Ising frustrated two-leg ladder, with J₁, J₂, J₃, J₄ and h

Each cell of an infinite frustrated two-leg ladder has spins a and b, each ±1. A prime marks a spin of the previous cell. The energy is the sum over cells of w = J₁ab + J₂(aa′ + bb′) + J₃(ab′ + ba′) + J₄(aba′ + abb′ + aa′b′ + ba′b′) − h(a + b). Bound the least energy per cell, E₀, over all sequences, for (J₁, J₂, J₃, J₄, h) = (7, 9, 3, 2, 9), (1, 1, −1, 1, 3) and (−3, −2, 2, 1, 1).

Write a cell (a, b) as U = ++, X = +−, Y = −+ or D = −−. A sequence is a walk v → v′ on 4 states, the last cell, and w(x) is the cost of appending x. For any function u, u(v′) − u(v) telescopes, so E₀ ≥ min [w + u(v′) − u(v)] over all steps. Any cycle's mean cost is an upper bound, and the best u reaches the minimum mean cycle.

For (7, 9, 3, 2, 9), no step is cheaper than appending U to D, so E₀ ≥ 7 − 18 − 6 − 18 = −35. Let fₖ(v) = min [w + fₖ₋₁(v′)], with f₀ = 0, be the least cost of k steps from v.

v | w(U) | w(X) | w(Y) | w(D) | f₁ | f₂ | f₃ | f₄
U | 21 | −11 | −11 | 1 | −11 | −34 | −49 | −68
X | −15 | 5 | −19 | 29 | −19 | −38 | −57 | −76
Y | −15 | −19 | 5 | 29 | −19 | −38 | −57 | −76
D | −35 | −3 | −3 | 41 | −35 | −46 | −69 | −84

Cutting the walk into free pieces of k steps gives E₀ ≥ min fₖ/k = −35, −23, −23, −21. Karp's algorithm finds the cycle (XY), which gives E₀ ≤ −19, leaving gaps of 27%, 6.7%, 6.7%, 3.3%. Gaps are relative to the full range of the energy per cell, from the minimum to the maximum mean cycle, 60. Take u = min [fₖ + 19k] over k = 0 to 4. Then no excess Δ = w + u(v′) − u(v) + 19 is negative:

v | u | Δ(U) | Δ(X) | Δ(Y) | Δ(D)
U | 0 | 40 | 8 | 8 | 4
X | 0 | 4 | 24 | 0 | 32
Y | 0 | 4 | 0 | 24 | 32
D | −16 | 0 | 32 | 32 | 60

Δ vanishes along Y → X → Y, which repeats (XY), so E₀ = 2J₃ − J₁ − 2J₂ = −19. No other cycle ties. A cheapest fault, …(XY) UY (XY)…, pays 4 on Y → U and 8 on U → Y, or 12 in all. Now vary h ≥ 0 alone. As E₀ is concave, certificates at the crossings and limits (not shown) prove the whole table.

a ground state | E₀ | range
(XY) | −19 | 0 ≤ h ≤ 15
(UX) | −4 − h | 15 ≤ h ≤ 43
(U) | 39 − 2h | h ≥ 43

For (1, 1, −1, 1, 3), no step is cheaper than appending U to X, so E₀ ≥ 1 − 2 − 6 = −7.

v | w(U) | w(X) | w(Y) | w(D) | f₁ | f₂ | f₃ | f₄
U | −1 | −3 | −3 | 7 | −3 | −10 | −15 | −20
X | −7 | 3 | −5 | 9 | −7 | −12 | −17 | −22
Y | −7 | −5 | 3 | 9 | −7 | −12 | −17 | −22
D | −5 | 1 | 1 | 3 | −5 | −8 | −15 | −20

So E₀ ≥ min fₖ/k = −7, −6, −17/3, −11/2. Karp's algorithm finds the cycle (UX), which gives E₀ ≤ −5, leaving gaps of 20%, 10%, 6.7%, 5.0%. Gaps are relative to the full range, 10. Take u = min [fₖ + 5k] over k = 0 to 4. Then no excess Δ = w + u(v′) − u(v) + 5 is negative:

v | u | Δ(U) | Δ(X) | Δ(Y) | Δ(D)
U | 0 | 4 | 0 | 0 | 12
X | −2 | 0 | 8 | 0 | 16
Y | −2 | 0 | 0 | 8 | 16
D | 0 | 0 | 4 | 4 | 8

Δ vanishes along X → U → X, which repeats (UX), so E₀ = −2J₄ − h = −5. Other cycles, such as (UY) and (XY), have no excess either. In all, 6 steps on 3 states lie on such cycles. The largest eigenvalue of their adjacency matrix is 2, whose logarithm, 0.693, is the residual entropy per cell. Now vary J₄ alone.

a ground state | E₀ | range
(U) | 4J₄ − 5 | J₄ ≤ 0
(XY) | −5 | 0 ≤ J₄ ≤ 1
(UX) | −3 − 2J₄ | 1 ≤ J₄ ≤ 5
(D) | 7 − 4J₄ | J₄ ≥ 5

For (−3, −2, 2, 1, 1), no step is cheaper than appending U to X, so E₀ ≥ −3 − 2 − 2 = −7.

v | w(U) | w(X) | w(Y) | w(D) | f₁ | f₂ | f₃ | f₄
U | −1 | 1 | 1 | −1 | −1 | −6 | −11 | −16
X | −7 | −5 | 11 | 1 | −7 | −12 | −17 | −22
Y | −7 | 11 | −5 | 1 | −7 | −12 | −17 | −22
D | −5 | 5 | 5 | −5 | −5 | −10 | −15 | −20

So E₀ ≥ min fₖ/k = −7, −6, −17/3, −11/2. Karp's algorithm finds the cycle (X), which gives E₀ ≤ −5, leaving gaps of 13%, 6.3%, 4.2%, 3.1%. Gaps are relative to the full range, 16. Take u = min [fₖ + 5k] over k = 0 to 4. Then no excess Δ = w + u(v′) − u(v) + 5 is negative:

v | u | Δ(U) | Δ(X) | Δ(Y) | Δ(D)
U | 0 | 4 | 4 | 4 | 4
X | −2 | 0 | 0 | 16 | 8
Y | −2 | 0 | 16 | 0 | 8
D | 0 | 0 | 8 | 8 | 0

Δ vanishes along X → X, which repeats (X), so E₀ = 2J₂ − J₁ − 2J₃ = −5. The only other such cycles, (D) and (Y), share no state with it or each other, so there is no residual entropy. Now vary J₄ alone.

a ground state | E₀ | range
(U) | 4J₄ − 5 | J₄ ≤ 0
(X) | −5 | 0 ≤ J₄ ≤ 1
(D) | −1 − 4J₄ | J₄ ≥ 1